⁹⁴Ag in the g9/2–d5/2 shell model with a surface delta force

⁹⁴Ag is modelled as seven protons and seven neutrons outside an inert ⁸⁰Zr core, in the finite basis of the orbits 0g9/2 and 1d5/2 at ε = 0 and 3 MeV. They interact only through the surface delta force −4πA δ(Ω₁₂), with all radial integrals set to 1 and A = 0.3 MeV. Bound the ground-state energy E, the lowest of 7,080,252 levels.

Bounds are rounded outwards (lower ones down, upper ones up). Gaps come from the printed numbers, and each set of other percentages is rounded to sum to 100%, counting any unlisted rest.

Diagonal elements of the interaction V, in MeV:
g9/2–g9/2, J = 0…9: −1.50, −0.77, −0.36, −0.34, −0.19, −0.27, −0.11, −0.30, −0.06, −0.54
g9/2–d5/2, J = 2…7: −0.57, −0.49, −0.06, −0.53, −0.01, −0.94 (T = 0) and −0.86, 0, −0.31, 0, −0.15, 0 (T = 1)
d5/2–d5/2, J = 0…5: −0.90, −0.49, −0.21, −0.27, −0.09, −0.43
Between J = 0 pairs in g9/2, d5/2, V ≈ [−1.50, −1.16; −1.16, −0.90].

Average over all determinants of protons (g9/2)⁷, neutrons (g9/2)⁷. Pair counts times means of the unrounded V, isospin 0 then 1, are 26.95·(−0.4091) + 64.05·(−0.1667) for g9/2–g9/2. With Σε = 0, this centroid, which E can't exceed, is about −21.70.

H is the sum over 91 pairs of V + (ε₁ + ε₂)/13, whose lowest eigenvalues, with their (J, T), are at least −2.247 (0, 1), −1.236 (2, 1), −1.117 (1, 0) and −1.074 (7, 0). So E ≥ 91·(−2.247) ≥ −204.48. By Yang's bound one pair state holds at most 14·20/(2·32) = 35/8 pairs, so filling the multiplets gives E ≥ (105/8)·(−2.247) + (525/8)·(−1.236) + (49/4)·(−1.117) ≥ −124.29.

Minimizing ⟨H⟩ over two-body density matrices that obey necessary conditions gives a lower bound. Coupled to good angular momentum, the matrix has 44 entries. D, Q and G require ⟨O†O⟩ ≥ 0 for O = aa, a†a† and a†a, and T1 and T2 require ⟨O†O + OO†⟩ ≥ 0 for a†a†a† and a†a†a, in blocks labelled by the rank and isospin of O. Where a row's optimum clearly violates a block not yet imposed, one is named.
conditions | blocks, largest size | E ≥ | gap | violated eigenvalue | time
D | 16, 3 | −204.45 | 3847% | G(1, 0): −5.9 | 20 ms
DQ | 32, 3 | −204.45 | 3847% | G(1, 0): −5.9 | 40 ms
DG | 36, 4 | −35.35 | 195% | T2(3/2, 1/2): −0.20 | 60 ms
DQG | 52, 4 | −35.35 | 195% | T2(3/2, 1/2): −0.20 | 80 ms
+T1 | 76, 16 | −34.84 | 184% | T2(7/2, 1/2): −0.13 | 0.2 s
+T2 | 103, 50 | −31.45 | 111% | – | 0.7 s
From above, Hartree–Fock (0.3 s) gives −26.33. So −31.45 ≤ E ≤ −26.33 MeV, with the lower bound from the +T2 row, whose own certificate isn't printed. Gaps to that upper bound are shares of 4.63 MeV, the trial state's gain below the centroid, and include that state's own error.

In the trial state, the DQG certificate's squares make up its gap of 9.02 MeV (G 96%, D 4%). Of its 20 G blocks, these matter most. Listed, from unrounded values, are the lowest eigenvalue at the DQ optimum, the MeV lost if the block is dropped, its squares' value in the trial state, and the main transitions in its leading square.
block | eigenvalue | loss | value | transitions
(0, 1) | 1.82 | 3.1 | 0.23 | 62% g9/2→g9/2, 38% d5/2→d5/2
(2, 1) | −1.36 | 2.4 | 0.56 | 61% d5/2→g9/2, 22% g9/2→g9/2, 16% d5/2→d5/2
(3, 0) | −5.95 | 2.3 | 0.93 | 52% d5/2→g9/2, 31% g9/2→g9/2, 13% d5/2→d5/2
(1, 0) | −5.95 | 2.3 | 0.44 | 73% g9/2→g9/2, 27% d5/2→d5/2
(3, 1) | −1.65 | 1.6 | 1.01 | 34% g9/2→g9/2, 33% d5/2→g9/2, 28% d5/2→d5/2
(5, 0) | −5.95 | 1.5 | 0.97 | 41% g9/2→g9/2, 40% d5/2→g9/2, 10% g9/2→d5/2
(1, 1) | −1.65 | 1.2 | 0.63 | 58% g9/2→g9/2, 42% d5/2→d5/2
(2, 0) | −4.93 | 1.2 | 0.86 | 70% d5/2→g9/2, 13% g9/2→d5/2, 13% g9/2→g9/2

The orbits' occupations (uncertified), and the number of pairs in the fullest J = 0 isotriplet, with I the total spin:
optimum | g9/2 | d5/2 | pairs | ⟨I²⟩
DQ | 9.91 | 4.09 | 91.00 | −3372.4
DQG | 11.34 | 2.66 | 4.57 | 0.0
+T1 | 11.70 | 2.30 | 4.54 | 0.0
+T2 | 12.50 | 1.50 | 3.14 | 11.9
Hartree–Fock | 12.82 | 1.18 | 1.59 | 30.1

With ⟨H⟩ ≤ −26.33 added, the last rung proves that the lowest state has, on average, 9.53 to 14.00 nucleons in g9/2 and 0.00 to 4.47 in d5/2.